How much charge puts CaH²⁰⁺'s 2pπ level at −50?

An electron in ℝ³ has H = −½Δ − λ(20/r_A + 1/r_B) in atomic units, with A and B fixed 0.2 apart. 2pπ is the lowest level with axial angular momentum 1. We enclose the coupling λ at which its energy is −50.

Bounds are rounded outwards (lower ones down, upper ones up), and the denominator ⟨P·WP⟩ is rounded down. Gaps come from the printed bounds.

Put ξ = (r_A+r_B)/0.2, η = (r_B−r_A)/0.2 and ψ = (x+iy)e^(−ξ)P(ξ,η), with AB along z. Times 2r_Ar_B, the equation becomes LP = λWP, with W = 4.2ξ + 3.8η ≥ 0.4 and
LP = −(ξ²−1)(P_ξξ − 2P_ξ) − 4ξ(P_ξ − P) − (1−η²)(P_ηη − P) + 4ηP_η.
L is symmetric for the weight [(ξ²−1)(1−η²)]e^(−2ξ), under which ξ and η are independent, with ⟨ξ⟩ = 13/6, ⟨ξ²⟩ = 16/3, ⟨η²⟩ = 1/5, ⟨η⁴⟩ = 3/35, ⟨η⁶⟩ = 1/21, ⟨η⁸⟩ = 1/33 and ⟨η¹⁰⟩ = 3/143.

λ is the lowest eigenvalue of this problem, and Temple's bound needs a floor ρ under the second. The values of 1/λ are the eigenvalues of the attraction relative to −½Δ + 50. For one charge Z they are (1/10)Z times 1/2 (once), 1/3, 1/4, …, from hydrogen's levels at m = 1. By Weyl's inequality, the sum's second is at most A's second plus B's first. So 1/λ₂ ≤ (2)(1/3) + (1/10)(1/2), and ρ = 60/43 will do. Adding the two top ones already gives λ ≥ 20/21.

L acts as
L(1) = 1 + 4ξ − η²,
L(η) = 5η + 4ξη − η³,
L(η²) = −2 + 11η² + 4ξη² − η⁴,
L(η³) = −6η + 19η³ + 4ξη³ − η⁵,
so P = 7 + 6η + 3η² + η³ has LP = 1 + 28ξ + 24η + 24ξη + 26η² + 12ξη² + 13η³ + 4ξη³ − 3η⁴ − η⁵ and WP = 29.4ξ + 26.6η + 25.2ξη + 22.8η² + 12.6ξη² + 11.4η³ + 4.2ξη³ + 3.8η⁴.
Then ⟨P·LP⟩/⟨P·WP⟩ ≈ 662.182/685.884, the mean, is between 0.9654 and 0.9655, so λ ≤ 0.9655. The residual f = LP − 0.97WP is
1 − 0.518ξ − 1.802η − 0.444ξη + 3.884η² − 0.222ξη² + 1.942η³ − 0.074ξη³ − 6.686η⁴ − η⁵.
Averaged over η, f² is about 1.886 − 1.114ξ + 0.3639ξ², and its exact coefficients give ⟨f²⟩ ≤ 1.42. The variance is at most ⟨f²/W⟩/⟨P·WP⟩, and W ≥ 0.4 puts that under 1.42/(0.4×685.884) ≤ 0.00518. Temple's bound, mean − variance/(ρ − mean), is λ ≥ 0.9654 − 0.00518/(60/43 − 0.9655) ≥ 0.953.

Goerisch's device recovers what W ≥ 0.4 wastes: for any polynomial w, ⟨f²/W⟩ ≤ 2⟨fw⟩ − ⟨Ww²⟩ + ⟨(f−Ww)²⟩/0.4. From 3.55 at w = 0, the best w of degrees (0,1) in ξ and η gives 1.09 (λ ≥ 0.9617), (1,2) gives 0.622 (λ ≥ 0.9632), (1,4) gives 0.341 (λ ≥ 0.9642), (2,6) gives 0.226 (λ ≥ 0.9646) and (4,8) gives 0.182 (λ ≥ 0.9647).

At w = 0, dropping any term but the 7 from 7 + 6η + 3η² + η³ leaves only λ ≤ 1.04 without 6η, [0.484, 0.973] without 3η² and [0.906, 0.967] without η³.

Lehmann's method maximizes Temple's bound over all P of given degrees in ξ and η, still with ρ = 60/43. The small w has the same degrees as P, and the large w, which the gap refers to, one more in ξ and two more in η. Each row raises whichever degree turns out to help more.
degrees | λ ≥ (small w) | λ ≥ (large w) | λ ≤ | gap/λ | time
(0,0) | none | 0.794 | 1.041 | 26% | 1 ms
(0,1) | 0.789 | 0.949 | 0.973 | 2.5% | 2 ms
(0,2) | 0.9493 | 0.9634 | 0.9655 | 0.22% | 3 ms
(0,3) | 0.96358 | 0.96494 | 0.96520 | 0.027% | 4 ms
(1,3) | 0.964840 | 0.965084 | 0.965167 | 0.0086% | 10 ms
(1,4) | 0.965037 | 0.965130 | 0.965161 | 0.0032% | 20 ms
(2,4) | 0.9651306 | 0.9651517 | 0.9651588 | 0.00074% | 40 ms
(3,4) | 0.9651477 | 0.9651561 | 0.9651587 | 0.00027% | 70 ms
(4,4) | 0.9651513 | 0.9651571 | 0.9651586 | 0.00016% | 0.1 s

By scaling, charges 20 and 1 at the distance 0.2λ have the energy (−50)/λ². By the virial theorem, distance times energy falls as they part, so CaH²⁰⁺ at 0.2 has 2pπ below (−50)/0.965159 ≤ −51.80.